Uncertainty principles compared for a quadratic-plus-cubic potential in five dimensions

A particle in five dimensions has H = −∇² + V with V = 9r³ − r²/2 (ħ²/2m = 1). E₀ is its lowest energy with angular momentum ℓ = 1. Find which inequalities for the kinetic energy T bound E₀, and how well.

Bounds are rounded outwards (lower ones down, upper ones up). Gaps and percentages come from the rounded numbers as printed.

Writing ψ = rYf(r), with Y a spherical harmonic, makes f a radial function in 7 dimensions, with ∇²f = f″ + 6f′/r and weight r⁶.

The radial field r^q has divergence (q + 6)r^(q − 1), so Cauchy–Schwarz gives 4T⟨r^(2q)⟩ ≥ (q + 6)²⟨r^(q − 1)⟩². The power means ⟨r^k⟩^(1/k) grow with k.

Hardy, q = −1. T ≥ (25/4)⟨1/r²⟩, so H ≥ U = 9r³ − r²/2 + 25/(4r²), and
  r²(U − 27/2) = 9r⁵ − r⁴/2 − 27r²/2 + 25/4 = (r − 5/6)²(9r³ + 29r²/2 + 215r/12 + 1427/576) + (2197/576)(r − 85/78)² ≥ 0
gives E₀ ≥ 27/2 = 13.5.

Coulomb, q = 0. With s = 1/⟨1/r⟩, T ≥ 9/s². But ⟨r²⟩ ≥ s² points the wrong way for −r²/2, so the minimum of 9s³ − s²/2 + 9/s², about 17.21, is not shown to be a bound.

Heisenberg, q = 1. With s = √⟨r²⟩, T ≥ 49/(4s²), while ⟨r³⟩ ≥ s³ and ⟨r²⟩ = s². So ⟨H⟩ ≥ F = 9s³ − s²/2 + 49/(4s²), and
  s²(F − 62/3) = 9s⁵ − s⁴/2 − 62s²/3 + 49/4 = (s − 1)²(9s³ + 35s²/2 + 26s + 11/2) + (25/3)(s − 9/10)² ≥ 0
gives E₀ ≥ 62/3 > 20.666.

Upper bound. The mean energy of any trial state is at least E₀. The state f = e^(−a²r²/2) has ⟨rⁿ⁺²⟩/⟨rⁿ⟩ = (n + 7)/(2a²) and ⟨r⟩ = 16/(5√π·a), and kinetic energy 7a²/2. So ⟨H⟩ = 7a²/2 + 576/(5√π·a³) − 7/(4a²), which has a minimum near a = 1.93, and a = 48/25 gives E₀ ≤ 8064/625 + 3125/(192√π) − 4375/9216 < 21.611.

So 20.666 ≤ E₀ ≤ 21.611, a gap of 4.4% of the height above the bottom of the well (21.6). Numerically (uncertified) E₀ ≈ 21.5649. On the same scale the lower bounds 13.500 and 20.666 miss it by 37% and 4.2%, and the upper by 0.21%.